An acceptor in a spherical valence band without spin–orbit coupling in an exchange field

The Luttinger parameters are γ₁ = 1 and γ₂ = γ₃ = 0.3. With spin-1 matrices J, in effective atomic units, H = 1.1p² − 0.9(p·J)² − 0.2J_z − 1/r. Enclose E, the lowest level with F_z = L_z + J_z = 0 and even parity, in the 3D continuum.

Bounds are rounded outwards (lower ones down, upper ones up), and each ε up to which W ≥ 0 is proved is rounded down. Gaps and percentages come from the printed numbers.

The bands' inverse masses are 0.4 and 2.2. At p = 0 the states J_z = 1, 0, −1 have energies −0.2, 0 and 0.2, so the lowest edge is E₀ = −0.2. The kinetic energy is ½p·Gp for a 9×9 matrix G, whose symmetric choice has eigenvalues −0.5 (×3), 1.3 (×5) and 4. The momenta commute, so 0.9iε_abc J_c can be added to G_ab for free, which makes them 0.4 (×8) and 5.8.

The kinetic energy is at least 0.2p², and the sector's lowest Coulomb level has n = 1, so E ≥ −1/(2·0.4·1²) − 0.2 ≥ −1.4500. From above, the trial function e^(−λr) with nℓ, m, spin = 1s, 0, 0 has ⟨H⟩ = 0.5λ² − λ, and λ = 1 gives E ≤ −0.5.

To prove E ≥ ε, show that H − ε has no negative eigenvalue. For a share t of the kinetic energy, write H − ε = [t(p² + λ²)/2 − 1/r] + W. The bracket is diagonal in the Sturmians, which are Coulomb functions with the common exponent λ and ⟨1/r⟩ = 1. Its entries are tλn − 1, with n = radial nodes + ℓ + 1, so only the first few are negative. W is a sum of squares ‖Xψ‖². Projecting each Xψ on a few Sturmians can only lower it, and leaves a finite matrix (Bazley–Fox).

Take t = 0.39, λ = 2.2 and ε = −1.1439, so that W = ½p·(G − 0.39)p + diag(0.0001, 0.2001, 0.4001). Drop the last term, which is positive. Let c₁ to c₁₀ be ψ's coefficients on (nℓ, m, spin) = (1s, 0, 0), (2s, 0, 0), (3s, 0, 0), (3d, 1, −1), (3d, 0, 0), (3d, −1, 1), (4s, 0, 0), (4d, 1, −1), (4d, 0, 0), (4d, −1, 1). The bracket is nonnegative on all others, and on these it gives
  −0.142c₁² + 0.716c₂² + 1.574c₃² + 1.574c₄² + 1.574c₅² + 1.574c₆² + 2.432c₇² + 2.432c₈² + 2.432c₉² + 2.432c₁₀².
Projected on n ≤ 3, the term in p·(G − t)p adds
  0.6039(c₁ + (√2/3)c₂ − (√3/3)c₃ + (60√2/61)c₄ − (40√6/61)c₅ + (60√2/61)c₆ − (1/3)c₇ + (20√3/61)c₈ − (40/61)c₉ + (20√3/61)c₁₀)²
  + 0.6710(c₂ − (√2/2)c₇ + (30√6/61)c₈ − (60√2/61)c₉ + (30√6/61)c₁₀)²
  + 0.03268(c₄ − 0.6882c₅ + 0.5960c₆ + (√6/6)c₈ − 0.2810c₉ + 0.2433c₁₀)²
  + 0.02369(c₅ − 0.3835c₆ + (√6/6)c₉ − 0.1566c₁₀)²
  + 0.01758(c₆ + (√6/6)c₁₀)²
  + 0.02723(c₈ − 0.6882c₉ + 0.5960c₁₀)²
  + 0.01974(c₉ − 0.3835c₁₀)²
  + 0.01465(c₁₀)².
The sum has the diagonal 0.462, 1.52, 1.78, 2.78, 3.17, 2.78, 2.83, 3.63, 4.03, 3.63. Eliminating c₁₀ down to c₁ gives the pivots 3.63, 3.51, 3.00, 2.59, 2.65, 2.43, 2.00, 1.63, 0.999, 0.025. With no negative pivots, E ≥ −1.1439.

Now every square is projected on n ≤ N + 1 and ℓ ≤ max ℓ + 1. The upper bound is Rayleigh–Ritz's on n ≤ N, with its own λ, and both are checked in interval arithmetic.
N | max ℓ | functions | λ | t | lower | upper | gap/binding | seconds, given λ
1 | 0 | 1 | 1.9 | 0.398 | −0.961 | −0.50 | 0.68 | 0.07
2 | 1 | 2 | 1.9 | 0.39 | −0.913 | −0.50 | 0.61 | 0.07
3 | 2 | 6 | 1.8 | 0.398 | −0.891 | −0.849 | 0.062 | 0.1
5 | 4 | 17 | 1.8 | 0.398 | −0.8805 | −0.8698 | 0.016 | 0.09
7 | 5 | 31 | 1.8 | 0.398 | −0.8774 | −0.8733 | 0.0061 | 0.09
10 | 6 | 64 | 1.8 | 0.398 | −0.8759 | −0.87416 | 0.0026 | 0.1
14 | 7 | 104 | 1.8 | 0.398 | −0.87515 | −0.87455 | 8.9e-4 | 0.2
20 | 8 | 200 | 1.8 | 0.398 | −0.87484 | −0.874629 | 3.1e-4 | 0.3
28 | 10 | 358 | 1.8 | 0.398 | −0.874724 | −0.874643 | 1.2e-4 | 0.7
40 | 13 | 634 | 1.8 | 0.398 | −0.874675 | −0.874646 | 4.3e-5 | 2
The binding energy obeys 0.674646 ≤ E₀ − E ≤ 0.674675, and relative gaps use its lower end. The earlier lower bounds fall short of the best upper one by 85% (heaviest mass) and 40% (the worked projection).

Keeping only the lowest angular momenta, at N = 20 and the same λ, with t searched afresh:
max ℓ | its weight in ψ at N = 40 (uncertified) | lower | upper
0 | 0.84460 | −0.916 | −0.49
2 | 0.15539 | −0.87485 | −0.874616
4 | 8.6e-6 | −0.87484 | −0.874629
6 | 2.9e-10 | −0.87484 | −0.874629

At N = 20 and λ = 1.8, a small t leaves more Sturmians with tλn < 1, and a large t makes W ≥ 0 fail sooner:
t | 1/(tλ) | W ≥ 0 is proved up to ε = | lower
0.04 | 13.9 | −0.2648 | none found
0.1 | 5.56 | −0.3620 | −0.8785
0.2 | 2.78 | −0.5240 | −0.8759
0.39 | 1.42 | −0.8318 | −0.87487
0.398 | 1.40 | −0.8448 | −0.87484

The best Ritz function's moments (uncertified), with the first trial's in brackets, are ⟨1/r⟩ ≈ 1.73 (1.00), ⟨r⟩ ≈ 0.930 (1.50), ⟨p²⟩ ≈ 3.93 (1.00), ⟨J_z⟩ ≈ 0.0387 (0) and ⟨J_z²⟩ ≈ 0.0974 (0).

Other levels, bounded the same way:
sector | level | lower | upper | level − E ≥ | ≤
F_z = 1, even | 1 | −1.03234 | −1.03227 | −0.15770 | −0.15759
F_z = 1, odd | 1 | −0.45979 | −0.45978 | 0.41485 | 0.41490
F_z = 0, odd | 1 | −0.40464 | −0.40463 | 0.47000 | 0.47005

The sector's lowest level of H + gJ_z is concave in g, and its slope is the mean ⟨J_z⟩. So the chords between lower bounds at ±g and E ≤ −0.874646 enclose that mean.
g | lower at g | lower at −g | mean ≥ | ≤
0.06 | −0.872726 | −0.877395 | 0.032 | 0.046
0.006 | −0.874447 | −0.874914 | 0.033 | 0.045
0.0006 | −0.874652 | −0.874702 | −0.01 | 0.10